Glauber dynamics of the Ising model with mixed couplings in a field on the stack of honeycomb layers

Every site of the stack of honeycomb layers (each site has 3 in-plane bonds and 2 interlayer bonds) has a spin + or −. A configuration's weight has a factor 5/3 per in-plane bond with equal spins, 3/5 per interlayer bond with equal spins and 3 per +. At rate 1 each site is redrawn given the rest. Bound the generator's least nonzero decay rate Δ, for all large periodic systems whose sides are multiples of 6 cells.

All bounds and ranges are rounded outwards (lower limits down, upper ones up). The percentage width comes from the printed bounds.

Dobrushin's bound. A one-site difference between two coupled copies heals at rate 1. It spreads to a neighbour no faster than its influence, the total variation by which it changes that neighbour's law. So Δ ≥ 1 − Σ influence. Throughout, outside neighbours are treated as independent, even if shared or adjacent, which only adds cases. A site's law, as one neighbour (the partner) changes, with one row for each value of its odds:
other neighbours | odds +:− without the partner | P(+) if the partner is +, − | influence (decimals rounded up)
in-plane bond:
in-plane ++, interlayer ++ | 3:1 | 5/6, 9/14 | 4/21
in-plane ++, interlayer +− | 25:3 | 125/134, 5/6 | 20/201
in-plane ++, interlayer −− | 625:27 | 3125/3206, 125/134 | 0.0419
in-plane +−, interlayer ++ | 27:25 | 9/14, 81/206 | 180/721
in-plane −−, interlayer ++ | 243:625 | 81/206, 729/3854 | 0.2041
interlayer bond:
in-plane +++, interlayer + | 25:3 | 5/6, 125/134 | 20/201
in-plane +++, interlayer − | 625:27 | 125/134, 3125/3206 | 0.0419
in-plane ++−, interlayer + | 3:1 | 9/14, 5/6 | 4/21
in-plane +−−, interlayer + | 27:25 | 81/206, 9/14 | 180/721
in-plane −−−, interlayer + | 243:625 | 729/3854, 81/206 | 0.2041
Here 1 − (3·180/721 + 2·180/721) is about −0.25, so it fails.

Pairs. Minus the generator is a sum H of projectors hₓ = 1 − (conditional average over site x), which commute unless adjacent, so H² ≥ H + Σ{h,h′} over bonds. Also {h,h′} ≥ −c(h + h′), with c the two sites' maximal correlation given the rest. The largest distinct values:
bond | their odds without each other | joint weights | c²
in-plane | 27:25, 27:25 | [[729,405], [405,625]] | 291600²/(1134·1030·1134·1030) = 32400/519841
interlayer | 27:25, 27:25 | [[729,1125], [1125,625]] | 810000²/(1854·1750·1854·1750) = 32400/519841
So the largest c on each bond equals the largest influence, and this gains nothing on Dobrushin.

Clusters. A semidefinite program shares the products in H² among the bonds and the connected sets of k sites, so that each set's Σb{h,h′} + Σah is ≥ 0 for every boundary. Then Δ ≥ 1 − Σa, summed over the sets that contain a site.
k | shapes | boundary cases | Δ ≥ (each a constant) | Δ ≥ (each a depends on the neighbours) | unknowns in the latter | seconds
2 | 2 | 30 | fails (≈ −0.25) | fails (≈ −0.0049) | 20 | 0.02
3 | 3 | 250 | fails (≈ −0.19) | 0.0317 | 107 | 0.3
4 | 10 | 2301 | fails (≈ −0.14) | 0.0692 | 383 | 26
Without the positive products of non-neighbours, k = 4 gives 0.0462.

Upper bound. Δ ≤ ⟨H²⟩/⟨H⟩ for any test function. Take Σεₓuₓ, with u = 1, −1 on +, − and ε changing sign across interlayer bonds only. With dₓ = hₓuₓ, the ratio is 1 + 2Σ_bonds Re(ε*ε′)⟨dd′⟩/Σ_sites |ε|²⟨d²⟩. Each average lies between its extremes over all boundary conditions of a surrounding patch:
patch | ⟨d²⟩ | ⟨dd′⟩ in-plane | ⟨dd′⟩ interlayer | Δ ≤
10 sites (0.01 s) | 0.247 to 0.863 | −0.186 to −0.018 | 0.024 to 0.155 | 0.882
14 sites (0.03 s) | 0.292 to 0.841 | −0.185 to −0.026 | 0.032 to 0.153 | 0.832
20 sites (0.5 s) | 0.301 to 0.81 | −0.181 to −0.038 | 0.038 to 0.144 | 0.766
Per cell, the last is 1 + (−6·0.038 − 4·0.038)/(2·0.81). So 0.0692 ≤ Δ ≤ 0.766, a width of 91% of the upper bound.